A particle in a wavy disc with the harmonics 4 and 6

A hard wall follows (0.8ρ cos t, ρ sin t), with ρ = 1 − 0.1 cos 4t − 0.02 cos 6t. Bound the lowest eigenvalue λ of the continuum −∇² inside.

Bounds, including those on the sums u and v, are rounded outwards (lower ones down, upper ones up). Percentages come from the printed bounds.

The area is 0.80416π, so Faber–Krahn gives λ ≥ 7.191. In polar coordinates, these two sums solve −∇²ψ = k²ψ exactly, for k = 2.71 and 2.85:

u = J₀(2.71r) − 0.44 J₂(2.71r) cos 2θ − 2 J₄(2.71r) cos 4θ − 4.9 J₆(2.71r) cos 6θ
v = J₀(2.85r) − 0.47 J₂(2.85r) cos 2θ − 1.6 J₄(2.85r) cos 4θ − 3.6 J₆(2.85r) cos 6θ

Along the part of the wall that symmetry doesn't repeat, with each term rounded to three decimals and left out if that gives zero:

t | r, θ | u on the wall | v on the wall
0° | 0.704, 0.0° | 0.277 − 0.146 − 0.057 − 0.004 = 0.070 | 0.220 − 0.167 − 0.055 − 0.004 = −0.006
7.5° | 0.723, 9.3° | 0.248 − 0.143 − 0.050 − 0.003 = 0.052 | 0.189 − 0.163 − 0.048 − 0.003 = −0.025
15° | 0.774, 18.5° | 0.168 − 0.131 − 0.022 + 0.003 = 0.018 | 0.107 − 0.149 − 0.021 + 0.003 = −0.060
22.5° | 0.844, 27.4° | 0.062 − 0.105 + 0.036 + 0.012 = 0.005 | −0.117 + 0.035 + 0.012 = −0.070
30° | 0.914, 35.8° | −0.037 − 0.061 + 0.115 + 0.016 = 0.033 | −0.099 − 0.068 + 0.108 + 0.016 = −0.043
37.5° | 0.968, 43.8° | −0.108 − 0.008 + 0.172 + 0.003 = 0.059 | −0.168 − 0.009 + 0.162 + 0.003 = −0.012
45° | 0.996, 51.3° | −0.142 + 0.045 + 0.172 − 0.019 = 0.056 | −0.201 + 0.050 + 0.161 − 0.019 = −0.009
52.5° | 0.998, 58.5° | −0.145 + 0.094 + 0.113 − 0.032 = 0.030 | −0.203 + 0.102 + 0.106 − 0.030 = −0.025
60° | 0.983, 65.2° | −0.126 + 0.133 + 0.029 − 0.025 = 0.011 | −0.185 + 0.146 + 0.027 − 0.024 = −0.036
67.5° | 0.960, 71.7° | −0.097 + 0.162 − 0.048 − 0.009 = 0.008 | −0.158 + 0.178 − 0.045 − 0.009 = −0.034
75° | 0.938, 77.9° | −0.070 + 0.181 − 0.104 + 0.007 = 0.014 | −0.131 + 0.200 − 0.098 + 0.007 = −0.022
82.5° | 0.925, 84.0° | −0.051 + 0.192 − 0.136 + 0.017 = 0.022 | −0.113 + 0.213 − 0.128 + 0.016 = −0.012
90° | 0.920, 90.0° | −0.045 + 0.196 − 0.146 + 0.020 = 0.025 | −0.107 + 0.217 − 0.138 + 0.020 = −0.008

A fine grid with a bound on the second derivative proves u ≥ 0.0050 and v ≤ −0.0056 on the whole wall. As v(0) = 1, a nodal domain of v lies inside, so λ ≤ 2.85² = 8.1225. If u were negative somewhere inside, that nodal domain would have the level 2.71², and so by Faber–Krahn an area of at least 0.7874π. For r ≤ 0.15, |Jₘ(x)| ≤ (x/2)ᵐ/m! gives u ≥ J₀(0.4065) − 0.010 > 0. The remaining area 0.78166π is too small. So u is positive, and by Barta λ ≥ 2.71² = 7.3441. Linear programs for the coefficients, which must leave a margin for the gaps in the grid, give:

highest order | lower | upper | gap/upper | time
0 | 5.7 | 11.7 | 51% | 0.1 s
2 | 6.09 | 9.22 | 34% | 0.2 s
4 | 7.34 | 8.10 | 9.4% | 0.3 s
8 | 7.57 | 7.87 | 3.8% | 0.3 s
14 | 7.670 | 7.764 | 1.2% | 0.6 s
22 | 7.703 | 7.731 | 0.36% | 0.8 s
34 | 7.708 | 7.726 | 0.23% | 1.2 s

The best lower bound, 7.708, beats Faber–Krahn by 7.2%.